A ground-state bootstrap for a spin-½ chain with XX, XZ, ZX and YY terms

Each site n ∈ ℤ has a spin ½, with Pauli matrices Xₙ, Yₙ, Zₙ, and

H = Σₙ [XₙXₙ₊₁ − 0.25 (XₙZₙ₊₁ + ZₙXₙ₊₁) − YₙYₙ₊₁].

Without a trial state, bound ⟨ZₙXₙ₊₂⟩ and the energy per site, e, in every translation-invariant ground state.

Bounds are rounded outwards (lower ones down, upper ones up). Widths and percentages come from the printed bounds.

A ground state is stationary and no local operator A can lower its energy, so ⟨[H, A]⟩ = 0 and ⟨A†[H, A]⟩ ≥ 0. Here

[H, Xₙ] = 2i(−0.25Xₙ₋₁Yₙ + Yₙ₋₁Zₙ − 0.25YₙXₙ₊₁ + ZₙYₙ₊₁),
[H, Yₙ] = 2i(0.25Xₙ₋₁Xₙ + Xₙ₋₁Zₙ − 0.25Zₙ₋₁Zₙ + 0.25XₙXₙ₊₁ + ZₙXₙ₊₁ − 0.25ZₙZₙ₊₁),
[H, Zₙ] = 2i(−Xₙ₋₁Yₙ − Yₙ₋₁Xₙ + 0.25Zₙ₋₁Yₙ − XₙYₙ₊₁ − YₙXₙ₊₁ + 0.25YₙZₙ₊₁).

A semidefinite program over locally translation-invariant density matrices on three spins gives only ⟨ZₙXₙ₊₂⟩ ≥ −1. Each line adds one equation, or the real part of one inequality, rescaled and with its strings translated to the origin. It was picked for its gain and brevity, from up to 12 violated ones tried at that step. Its value at the previous optimum and the program's new bound follow.
- A = 2Y₂ − 2iX₁Z₂ + iZ₁Z₂: ⟨36X₁X₂ − 5X₁Z₂ − 18Y₁Y₂ − 9Z₁X₂ − 2Z₁Z₂ + 16X₁X₃ − 4X₁Z₃ − 8Z₁X₃ + 2Z₁Z₃⟩ ≤ −18 (was 7.89), and now ⟨ZₙXₙ₊₂⟩ ≥ −0.585.
- A = Y₁: ⟨X₁X₂ + 2X₁Z₂ + 2Z₁X₂ − Z₁Z₂⟩ = 0 (was 0.41), and now ⟨ZₙXₙ₊₂⟩ ≥ −0.579.
- A = 2Y₁ − iX₁Z₂ − 2iZ₁X₂: ⟨36X₁X₂ − 5X₁Z₂ − 12Y₁Y₂ − 8Z₁X₂ − 8Z₁Z₂ + 16X₁X₃ + 2X₁Z₃ − 16Y₁Y₃ − 4Z₁X₃⟩ ≤ −16 (was −9.49), and now ⟨ZₙXₙ₊₂⟩ ≥ −0.546.
- A = 2Y₂ − iX₁Z₂ + iZ₁Z₂: ⟨24X₁X₂ − 4X₁Z₂ − 6Y₁Y₂ − 7Z₁X₂ − Z₁Z₂ + 8X₁X₃ − 2X₁Z₃ − 8Z₁X₃ + 2Z₁Z₃⟩ ≤ −10 (was −9.01), and now ⟨ZₙXₙ₊₂⟩ ≥ −0.536.

Starting afresh from ⟨ZₙXₙ₊₂⟩ ≤ 1:
- A = Y₂ − iX₁Z₂ − iY₁Y₂: ⟨12X₁X₂ − 5X₁Z₂ − 4Y₁Y₂ + 3X₁X₃ − X₁Z₃ + 4Z₁X₃ − Z₁Z₃⟩ ≤ −4 (was 4.03), and now ⟨ZₙXₙ₊₂⟩ ≤ 0.622.
- A = 2X₁ − X₂ − 2iZ₁Y₂: ⟨16X₁X₂ − X₁Z₂ − 72Y₁Y₂ − 17Z₁X₂ − 16Z₁Z₂ + 32Y₁Y₃ + 4Z₁X₃⟩ ≤ −32 (was −1.77), and now ⟨ZₙXₙ₊₂⟩ ≤ 0.573.
- A = Y₁: ⟨X₁X₂ + 2X₁Z₂ + 2Z₁X₂ − Z₁Z₂⟩ = 0 (was 0.32), and now ⟨ZₙXₙ₊₂⟩ ≤ 0.568.
- A = 2Y₂ − 2iX₁Z₂ − iY₁Y₂: ⟨36X₁X₂ − 13X₁Z₂ − 16Y₁Y₂ − Z₁X₂ + 14X₁X₃ − 4X₁Z₃ + 8Z₁X₃ − 2Z₁Z₃⟩ ≤ −16 (was −13.87), and now ⟨ZₙXₙ₊₂⟩ ≤ 0.540.

Starting afresh from e ≤ 1.428:
- A = Z₁ + Z₂ + 2iY₁X₂: ⟨28X₁X₂ − X₁Z₂ − 28Y₁Y₂ − 7Z₁X₂ + 16Z₁Z₂ + 8X₁X₃ + 8Y₁Y₃ − 2Z₁X₃⟩ ≤ −16 (was 55.85), and now e ≤ 0.026.
- A = X₁Z₂ + Y₁Y₂ + Z₁X₂: ⟨6X₁X₂ − X₁Z₂ − 4Y₁Y₂ − Z₁X₂ − 2Z₁Z₂ − X₁X₃ + 2X₁Z₃ − 4Y₁Y₃ + 2Z₁X₃ − Z₁Z₃⟩ ≤ 0 (was 5.84), and now e ≤ −0.029.
- A = X₁ − 2X₂ + 2iY₁Z₂: ⟨16X₁X₂ − 17X₁Z₂ − 72Y₁Y₂ − Z₁X₂ − 16Z₁Z₂ + 4X₁Z₃ + 32Y₁Y₃⟩ ≤ −32 (was 20.18), and now e ≤ −0.304.

The state may be averaged over complex conjugation and over the Pauli strings that commute with H, which settles many equations. With the remaining ones that fit the window (for single strings A within it), and the inequalities of all A on k adjacent spins, the bounds are as follows. Where a smaller program happened to certify slightly more, the tables keep its bound. Widths are those of e, relative to the estimate |e| ≈ 1.33711 from the trial state below.

spins | k | equations | ⟨ZₙXₙ₊₂⟩ | e | width / |e| | time
3 | 2 | 1 | −0.425 to 0.413 | −1.487 to −0.706 | 58% | 0.06 s
4 | 3 | 14 | −0.193 to 0.072 | −1.487 to −1.006 | 36% | 0.3 s
5 | 3 | 40 | −0.163 to 0.021 | −1.401 to −1.055 | 26% | 0.6 s
6 | 3 | 200 | −0.155 to −0.002 | −1.400 to −1.107 | 22% | 8 s

A matrix-product state of bond dimension 32 has ⟨ZₙXₙ₊₂⟩ = −0.1048 and proves e ≤ −1.33711. On six spins:

conditions | ⟨ZₙXₙ₊₂⟩
equations only | −0.472 to 0.471
equations, k = 1 | −0.472 to 0.470
equations, k = 2 | −0.250 to 0.150
equations, k = 3 | −0.155 to −0.002
e ≤ −1.33711 only | −0.274 to 0.016
equations, k = 3, e ≤ −1.33711 | −0.144 to −0.059

The interval from commutators, of width 0.153, is 1.9 times narrower than the one from the trial energy, of width 0.290. On six spins positivity alone gives e ≥ −1.400, and commutators add nothing to these digits. Without a trial state, the best bounds are −0.155 ≤ ⟨ZₙXₙ₊₂⟩ ≤ −0.002 and −1.400 ≤ e ≤ −1.107. They come from the first table's row for six spins. The programs' certificates are not printed.